Magnetization steps of spins 1/2 on a polyhedron of 7 triangles and 3 pentagons

All 10 sites have spin s = 1/2. H = Σ J Sᵢ·Sⱼ over 18 bonds:
J = 1 on the path 1–2–…–10, 1–5, 1–9, 2–4, 2–5, 3–8, 4–6, 7–9, 7–10, 8–10
Bound the lowest energy E(S) of each total spin. With M the total Sᶻ, which M are provably the ground state's in H − hM?

Bounds on E(S) are rounded outwards (lower ones down, upper ones up), and the largest ε is rounded up. Gaps, steps and percentages come from the printed numbers.

The polarized state has E(5) = 18×0.25 = 4.5. A magnon Σ uᵢS⁻ᵢ lowers this by ε if εuᵢ = Σⱼ J sⱼ(uᵢ − uⱼ). Here Σⱼ J sⱼ is 1.5 on {1,3,6,10} and 2 on {2,4,5,7,8,9}, which leads to ε(ε − 1/2)(ε − 2)(ε − 5/2)³(ε² − 4ε + 13/4)² = 0. The largest ε is the top root of ε² − 4ε + 13/4, just under 2.8661 (2-fold). Magnons are bosons whose hard cores and SᶻSᶻ repulsion (J > 0) only raise the energy, so E(5 − k) ≥ 4.5 − 2.8661k, and ε is the saturation field.

For S = 2, split H − 2M into solvable pieces, whose minima add up to a lower bound. S(A) sums the spins on the sites A, and a ⊗ b → c gives the sizes of two spins and of their sum. M′ is a piece's own M:
  S₁·S₉ − M′ is least at 1/2 ⊗ 1/2 → 0: −0.75 − 1×0 = −0.75; likewise S₃·S₈ and S₆·S₇
  0.5 S(1,2,5)² − M′ is least at spin 1/2: 0.5×0.75 − 1×(1/2) = −0.125; likewise S(2,3,4)² and S(4,5,6)²
  0.5 S(7,8,9,10)² − M′ is least at spin 0: 0.5×0 − 1×0 = 0
The pieces' fields total 2×1 = 2 on 1…9; 1 on 10. The field missing on single spins costs at most 1×(1/2) = 0.5. Subtract the squares' s(s+1) terms, 4.875. The sum is −3×0.75 − 3×0.125 − 0.5 − 4.875 = −8, so at M = S, E(S) ≥ −8 + 2S.

A moment bound minimizes ⟨H⟩ requiring only ⟨O†O⟩ ≥ 0 for spin polynomials O of a given degree (at degree 3, scalars and vectors on connected sites), and that S² acts as S(S+1) in the moments used. From degree 2 it also uses two facts about a sector's lowest state: ⟨[H, Sᵢ·Sⱼ×Sₖ]⟩ = 0, and ⟨[O, [H, O]]⟩ ≥ 0 for O = Σ c Sᵢ·Sⱼ. At S = 2 the sizes are 12 (<0.1 s), 132 (0.1 s) and 519 (0.4 s) moments. Certified bounds on E(S), with the pieces retuned for each S:
S | multiplets | magnons ≥ | pieces ≥ | degree 1 ≥ | degree 2 ≥ | degree 3 ≥ | trial ≤
4 | 9 | 1.633 | 1.500 | −2.084 | 1.533 | 1.633 | 1.634
3 | 35 | −1.233 | −1.500 | −4.272 | −1.109 | −0.979 | −0.931
2 | 75 | −4.099 | −4.000 | −5.854 | −3.038 | −2.951 | −2.846
1 | 90 | −6.965 | −6.000 | −6.819 | −4.240 | −4.161 | −4.096
0 | 42 | −9.831 | −6.000 | −7.069 | −4.609 | −4.498 | −4.481

Relative to the spectrum's width, about 4.5 + 4.481 = 8.981, the worst gaps to the trial energies are 60% for magnons (at S = 0), 21% for pieces (at S = 1), 41% for degree 1 (at S = 4), 2.1% for degree 2 (at S = 2) and 1.2% for degree 3 (at S = 2).

M = S is lowest wherever its trial energy − hS is below the lower bound − hS′ of every other spin S′. That proves these steps below saturation:
  M = 0 between h = 0 and −4.161 + 4.481 = 0.32
  M = 1 between h = −4.096 + 4.498 = 0.402 and −2.951 + 4.096 = 1.145
  M = 2 between h = −2.846 + 4.161 = 1.315 and −0.979 + 2.846 = 1.867
  M = 3 between h = −0.931 + 2.951 = 2.02 and 1.633 + 0.931 = 2.564
  M = 4 between h = 1.634 + 0.979 = 2.613 and 4.5 − 1.634 = 2.866
The widest of these, at 1/5 of the full M, spans 26% of the saturation field.